Local energies for the quantum dimer model on a graph of ten sites and 13 bonds

The bonds ⟨ij⟩ are 1–2, 1–3, 2–4, 3–4, 3–5, 4–6, 5–6, 5–7, 6–8, 6–9, 7–9, 8–10, 9–10. The states are the coverings of all sites by disjoint bonds. Each way of re-pairing two dimers has amplitude −t, and adds v to the energy of the covering that allows it. Enclose the lowest eigenvalue E₀ for
  (a) t = 1; v = 3
  (b) t = 1; v = −2

Bounds are rounded outwards (lower ones down, upper ones up). Percentages come from the rounded numbers as printed.

(a) No off-diagonal element is positive, so by Perron–Frobenius some ground state is nonnegative and has every symmetry. The amplitudes are ψ₁ on [1–2 3–4 5–6 7–9 8–10], ψ₂ on [1–2 3–4 5–7 6–8 9–10], ψ₃ on [1–2 3–4 5–7 6–9 8–10], ψ₄ on [1–2 3–5 4–6 7–9 8–10], ψ₅ on [1–3 2–4 5–6 7–9 8–10], ψ₆ on [1–3 2–4 5–7 6–8 9–10], ψ₇ on [1–3 2–4 5–7 6–9 8–10]. On the amplitudes, H acts as
  (Hψ)₁ = 9ψ₁ − ψ₃ − ψ₄ − ψ₅
  (Hψ)₂ = 6ψ₂ − ψ₃ − ψ₆
  (Hψ)₃ = −ψ₁ − ψ₂ + 9ψ₃ − ψ₇
  (Hψ)₄ = −ψ₁ + 3ψ₄
  (Hψ)₅ = −ψ₁ + 6ψ₅ − ψ₇
  (Hψ)₆ = −ψ₂ + 6ψ₆ − ψ₇
  (Hψ)₇ = −ψ₃ − ψ₅ − ψ₆ + 9ψ₇
The row sums are 6, 4, 6, 2, 4, 4, 6, so E₀ ≥ 2 (Gershgorin).

For any positive ψ, the lowest level is a weighted average of the entry-by-entry ratios Hψ/ψ, as the overlap of ψ with that nonnegative ground state shows. So the least ratio is a lower bound (Barta), while ⟨H⟩ is an upper bound. ψ = (1, 1, 1, 4, 1, 1, 1) gives Hψ = (3, 4, 6, 11, 4, 4, 6), with ratios 3, 4, 6, 2.75, 4, 4, 6. The least gives E₀ ≥ 11/4 = 2.75, and ⟨H⟩ = (3 + 4 + 6 + 44 + 4 + 4 + 6)/(1 + 1 + 1 + 16 + 1 + 1 + 1) = 71/22 ≤ 3.2273.

ψ = (2, 1, 1, 10, 1, 1, 1) gives Hψ = (6, 4, 5, 28, 3, 4, 6), with ratios 3, 4, 5, 2.8, 3, 4, 6. The least gives E₀ ≥ 14/5 = 2.8, and ⟨H⟩ = (12 + 4 + 5 + 280 + 3 + 4 + 6)/(4 + 1 + 1 + 100 + 1 + 1 + 1) = 314/109 ≤ 2.8808.

ψ = (13, 2, 3, 72, 5, 2, 2) gives Hψ = (37, 7, 10, 203, 15, 8, 8), with ratios of about 2.85, 3.5, 3.33, 2.82, 3, 4, 4. The least gives E₀ ≥ 203/72 ≥ 2.8194, and ⟨H⟩ = (481 + 14 + 30 + 14616 + 75 + 16 + 16)/(169 + 4 + 9 + 5184 + 25 + 4 + 4) ≤ 2.8243.

Hence 2.8194 ≤ E₀ ≤ 2.8243, a gap of 2.8% of the trial energy's depth below the best unsymmetrized configuration (at 3). Numerically (uncertified) E₀ ≈ 2.82278, so the lower bound has 69% of the slack.

(b) Now
  (Hψ)₁ = −6ψ₁ − ψ₃ − ψ₄ − ψ₅
  (Hψ)₂ = −4ψ₂ − ψ₃ − ψ₆
  (Hψ)₃ = −ψ₁ − ψ₂ − 6ψ₃ − ψ₇
  (Hψ)₄ = −ψ₁ − 2ψ₄
  (Hψ)₅ = −ψ₁ − 4ψ₅ − ψ₇
  (Hψ)₆ = −ψ₂ − 4ψ₆ − ψ₇
  (Hψ)₇ = −ψ₃ − ψ₅ − ψ₆ − 6ψ₇
The row sums are −9, −6, −9, −3, −6, −6, −9, so E₀ ≥ −9.

ψ = (5, 2, 6, 1, 3, 2, 6) gives Hψ = (−40, −16, −49, −7, −23, −16, −47), with ratios of about −8, −8, −8.17, −7, −7.67, −8, −7.83. The least gives E₀ ≥ −49/6 ≥ −8.1667, and ⟨H⟩ = (−200 − 32 − 294 − 7 − 69 − 32 − 282)/(25 + 4 + 36 + 1 + 9 + 4 + 36) = −916/115 ≤ −7.9652.

ψ = (16, 7, 20, 3, 9, 7, 18) gives Hψ = (−128, −55, −161, −22, −70, −53, −144), with ratios of about −8, −7.86, −8.05, −7.33, −7.78, −7.57, −8. The least gives E₀ ≥ −8.05, and ⟨H⟩ = (−2048 − 385 − 3220 − 66 − 630 − 371 − 2592)/(256 + 49 + 400 + 9 + 81 + 49 + 324) = −582/73 ≤ −7.9726.

ψ = (64, 27, 82, 11, 34, 25, 71) gives Hψ = (−511, −215, −654, −86, −271, −198, −567), with ratios of about −7.98, −7.96, −7.98, −7.82, −7.97, −7.92, −7.99. The least gives E₀ ≥ −567/71 ≥ −7.9860, and ⟨H⟩ = (−32704 − 5805 − 53628 − 946 − 9214 − 4950 − 40257)/(4096 + 729 + 6724 + 121 + 1156 + 625 + 5041) ≤ −7.9766.

Hence −7.9860 ≤ E₀ ≤ −7.9766, a gap of 0.48% of the trial energy's depth below the best unsymmetrized configuration (at −6). Numerically E₀ ≈ −7.97670, so the lower bound has 99% of the slack.